Effective mass along ∇x from the ground state's density, in a hexagonal lattice with plane group p31m

In the infinite continuum, H = −∇² + (∇²√ρ)/√ρ has ground state √ρ, where

ρ = 1 − 0.2 C₁ − 0.1 C₂
C₁ = sin(2x − y) − sin(x − 2y) − sin(x + y)
C₂ = cos 2x + cos 2y + cos(2x − 2y)

The coordinates are the phases of the reciprocal basis vectors, in which ∇² = ∂x² + ∂x∂y + ∂y². For small k along ∇x the lowest band is φ|k|². Bound φ = m/m*, which is also a mean-field condensate's superfluid fraction at this density.

Bounds are rounded outwards (lower ones down, upper ones up). Percentages come from the printed numbers.

For periodic u, the state √ρ exp(iκ(x + u)) has energy κ²J, where J = ⟨ρ|∇(x + u)|²⟩ is a mean over the cell. The best u is exact to order κ², so φ = min J. Subdividing the cell proves 0.41 ≤ ρ ≤ 1.57, so φ ≥ 0.41. By Cauchy–Schwarz, any conserved current also gives a lower bound. A uniform one gives φ ≥ 1/⟨1/ρ⟩ ≥ 0.91. At fixed x, ρ averages to 1 − 0.1 cos 2x, so the best u(x) gives the harmonic mean of that, φ ≤ 0.995.

Any u has a residual r = ∇·ρ∇(x + u), and correcting it would lower J by exactly ⟨r (−∇·ρ∇)⁻¹ r⟩. Replacing ρ there by its extremes puts the minimum between J − R/0.41 and J − R/1.57, where R = ⟨r (−∇²)⁻¹ r⟩. These 16 waves are needed, with −∇²f = tf:

wave | t | mean square
f₁ = cos(2x − y) − cos(x + y) | 3 | 1
f₂ = sin 2x | 4 | 1/2
f₃ = sin 2y + sin(2x − 2y) | 4 | 1
f₄ = cos y − cos(x − y) | 1 | 1
f₅ = sin(2x − y) + sin(x + y) | 3 | 1
f₆ = cos(3x − y) − cos(2x + y) | 7 | 1
f₇ = cos(3x − 2y) − cos(x + 2y) | 7 | 1
f₈ = cos(2x − 3y) − cos(x − 3y) | 7 | 1
f₉ = sin 3x | 9 | 1/2
f₁₀ = sin 3y + sin(3x − 3y) | 9 | 1
f₁₁ = sin(4x − 2y) + sin(2x + 2y) | 12 | 1
f₁₂ = cos(4x − y) − cos(3x + y) | 13 | 1
f₁₃ = cos(4x − 3y) − cos(x + 3y) | 13 | 1
f₁₄ = cos(3x − 4y) − cos(x − 4y) | 13 | 1
f₁₅ = sin 4x | 16 | 1/2
f₁₆ = sin 4y + sin(4x − 4y) | 16 | 1

∇x·∇C₁ = 1.5 f₁ and ∇x·∇C₂ = −2 f₂ − f₃. So u = 0 has r = −0.3 f₁ + 0.2 f₂ + 0.1 f₃ and R = 0.3²×1/3 + 0.2²×(1/2)/4 + 0.1²×1/4 ≈ 0.03750, giving 0.908 ≤ φ ≤ 0.977, which gains nothing from below. Next vary u in f₁, f₂ and f₃.

−∇·(C₁∇f₁) = (3/4) f₅ − (9/2) f₉ − (9/4) f₁₀ + 3 f₁₁
−∇·(C₂∇f₁) = −(3/2) f₆ + (3/2) f₈ + 3 f₁₂ + 3 f₁₃
−∇·(C₁∇f₂) = (1/2) f₄ + 2 f₇ − (7/2) f₁₂
−∇·(C₂∇f₂) = f₃ + 3 f₁₁ + 4 f₁₅
−∇·(C₁∇f₃) = (1/2) f₄ + 2 f₆ + 2 f₈ − (7/2) f₁₃ + (7/2) f₁₄
−∇·(C₂∇f₃) = 2 f₂ − f₃ + 3 f₁₁ + 4 f₁₆

With coefficients c₁, c₂ and c₃, J = 1 + 0.6 c₁ − 0.2 c₂ − 0.2 c₃ + 3 c₁² + 2 c₂² − 0.2 c₂c₃ + 4.1 c₃². Near its minimum, u = −0.1 f₁ + 0.05 f₂ + 0.03 f₃ has J ≈ 0.96239 and
r = 0.006 f₂ − 0.018 f₃ + 0.008 f₄ − 0.015 f₅ + 0.027 f₆ + 0.02 f₇ − 0.003 f₈ + 0.09 f₉ + 0.045 f₁₀ − 0.036 f₁₁ − 0.065 f₁₂ − 0.051 f₁₃ + 0.021 f₁₄ + 0.02 f₁₅ + 0.012 f₁₆.
Then R ≈ 0.00175 (its largest parts being 26% from f₉, 19% from f₁₂ and 13% from f₁₀), so 0.9581 ≤ φ ≤ 0.9613. The best u has the symmetry of ∇x·∇ρ, and all such waves up to a cutoff give:

symmetrized waves in u | J ≤ | φ ≥ | φ ≤ | width/(1 − φ) | time
8 with t ≤ 4 | 0.9622 | 0.9585 | 0.9613 | 7.1% | 0.9 ms
19 with t ≤ 12 | 0.9612 | 0.9596 | 0.9608 | 3.0% | 1 ms
43 with t ≤ 25 | 0.960470 | 0.960422 | 0.960458 | 0.091% | 5 ms
95 with t ≤ 52 | 0.96044614 | 0.96044563 | 0.96044601 | 0.00096% | 2 ms

So 1.04118293 ≤ m*/m ≤ 1.04118336. Second order in ρ − 1 gives 1 − 0.03750, which is provably too high, by about 5.2% of 1 − φ.

Changing the modulation gives:

ρ | second order | certified φ
1 − 0.1 C₁ − 0.05 C₂ | 0.9906 | [0.9904, 0.9905]
1 − 0.1 C₂ | 0.9925 | [0.9922, 0.9923]
1 − 0.2 C₁ | 0.9700 | [0.9688, 0.9689]